A bulk donor with Rashba coupling, in a Zeeman field

In effective atomic units, H = ½p² + 0.6(σ_xp_y − σ_yp_x) − 0.05σ_z − 1/r, with Pauli matrices σ. Enclose E, the lowest level with J_z = L_z + σ_z/2 = 1/2 and odd parity in z, in the 3D continuum.

Bounds, including intermediate ones, are rounded outwards (lower ones down, upper ones up). Gaps and percentages come from the printed numbers.

Without the attraction, H₀ has the lowest band ½p² − √((0.6p_y)² + (0.6p_x)² + 0.05²). At its minimum the spin makes an angle with the field whose cosine is 5/36, and the energy is E₀ = −0.6²/2 − 0.05²/0.72 ≈ −0.18347.

Absorbing the coupling into a matrix gauge field costs at most (0.36 + 0.36)/2, so the diamagnetic inequality in z > 0 gives E ≥ −0.125 − 0.36 − 0.05 = −0.535. Giving 0.225p² to the attraction puts its lowest level in this sector, n = 2, at −0.125/0.45. Then the band of H₀ − 0.225p² starts at −0.6²/1.1 − 0.55·0.05²/0.72 ≥ −0.3292. Together, E ≥ −0.6070. From above, the trial function r e^(−λr) with nℓ, m, spin = 2p, 0, ↑ has ⟨H⟩ = 0.5λ² − 0.5λ − 0.05, and λ = 0.5 gives E ≤ −0.175.

To prove E ≥ ε, show that H − ε has no negative eigenvalue. For a share t of the kinetic energy, write H − ε = [t(p² + λ²)/2 − 1/r] + W. The bracket is diagonal in the Sturmians, which are Coulomb functions with the common exponent λ and ⟨1/r⟩ = 1. Its entries are tλn − 1, with n = radial nodes + ℓ + 1, so only the first few are negative. If W ≥ 0, then W ≥ WP(PWP)⁻¹PW for any projector P (Aronszajn), and with P on a few Sturmians that leaves a finite matrix. For one function φ, with w = ⟨s, Wφ⟩ on each Sturmian s, the determinant changes sign, so that one negative eigenvalue is lifted, if ⟨φ, Wφ⟩ + Σw²/(tλn − 1) < 0. Sturmians left out of a table have w = 0.

Take t = 0.39, λ = 1 and ε = −0.5. Then the band of H₀ − 0.195p² starts at −0.6²/1.22 − 0.61·0.05²/0.72 ≥ −0.29721. That is at least ε + tλ²/2 = −0.305, so W ≥ 0. For the single Sturmian φ with nℓ, m, spin = 2p, 0, ↑,
  Wφ = [1.22/r + 0.6(σ_xp_y − σ_yp_x) − 0.05σ_z]φ.
The table has each operator's element between s and φ at λ = 1. By scaling, w is their sum with the weights 0, 0.6 and −0.05, plus 1.22 for s = φ.
s (nℓ, m, spin) | overlap | σ_xp_y − σ_yp_x | σ_z | w | tλn − 1 | w²/(tλn − 1)
2p, 0, ↑ | 2 | 0 | 2 | 1.120 | −0.22 | −5.702
3p, 0, ↑ | −1 | 0 | −1 | 0.05000 | 0.17 | 0.01471
3d, 1, ↓ | 0 | −√2 | 0 | −0.8485 | 0.17 | 4.235
The last column and ⟨φ, Wφ⟩ = 1.120 add up to −0.33 < 0. That lifts the bracket's only negative entry, so E ≥ −0.5.

Now P takes all Sturmians with n ≤ N. The upper bound is Rayleigh–Ritz's in the same shells, with its own λ, and both are checked in interval arithmetic.
N | functions | λ | t | lower | upper | gap/binding | seconds, given λ
2 | 1 | 0.95 | 0.41 | −0.50 | −0.17 | 1.8 | 0.009
3 | 3 | 0.9 | 0.35 | −0.421 | −0.315 | 0.59 | 0.009
4 | 6 | 0.9 | 0.31 | −0.389 | −0.345 | 0.24 | 0.009
6 | 15 | 0.9 | 0.28 | −0.3665 | −0.3626 | 0.022 | 0.009
8 | 28 | 0.8 | 0.31 | −0.36450 | −0.36423 | 0.0015 | 0.01
11 | 55 | 0.8 | 0.31 | −0.3643675 | −0.3643642 | 1.8e-5 | 0.01
15 | 105 | 0.8 | 0.31 | −0.3643661032 | −0.3643660960 | 4.0e-8 | 0.02
With E₀ = −1321/7200, the binding energy obeys 0.1808938737 ≤ E₀ − E ≤ 0.1808938810, and relative gaps use its lower end. The earlier lower bounds fall short of the best upper one by 94% (diamagnetic inequality), 134% (shared kinetic energy) and 75% (one-function projection).

Perturbation theory from −1/8 adds −0.05 at first order, and −0.36 (ℓ = 2) at second order. Its total, −0.535, is below the best lower bound by 94% of the binding energy.

Keeping only the lowest angular momenta, at N = 11 and the same λ, with t searched afresh:
max ℓ | its weight in ψ at N = 15 (uncertified) | lower | upper
1 | 0.4660 | −0.51 | −0.17
2 | 0.3234 | −0.423 | −0.318
3 | 0.1438 | −0.390 | −0.348
4 | 0.0470 | −0.3706 | −0.3599
5 | 0.0148 | −0.3663 | −0.3629

The best Ritz function's moments (uncertified), with the first trial's in brackets, are ⟨1/r⟩ ≈ 0.321 (0.250), ⟨r⟩ ≈ 3.85 (5.00), ⟨σ_xp_y − σ_yp_x⟩ ≈ −0.637 (0) and ⟨σ_z⟩ ≈ 0.251 (1.00).

Other levels, bounded the same way:
sector | level | lower | upper | level − E ≥ | ≤
J_z = 1/2, even in z | 1 | −0.82088 | −0.82087 | −0.45652 | −0.45650
J_z = −1/2, even in z | 1 | −0.77535 | −0.77534 | −0.41099 | −0.41097
J_z = 3/2, even in z | 1 | −0.45357 | −0.45354 | −0.08921 | −0.08917

Varying the Zeeman field:
Zeeman field | E₀ | binding at least | at most
0 | −0.18 | 0.17529 | 0.17530
0.025 | −0.1809 | 0.17808 | 0.17809
0.05 | −0.1835 | 0.18089 | 0.18090
0.1 | −349/1800 | 0.18642 | 0.18643
0.2 | −53/225 | 0.19509 | 0.19510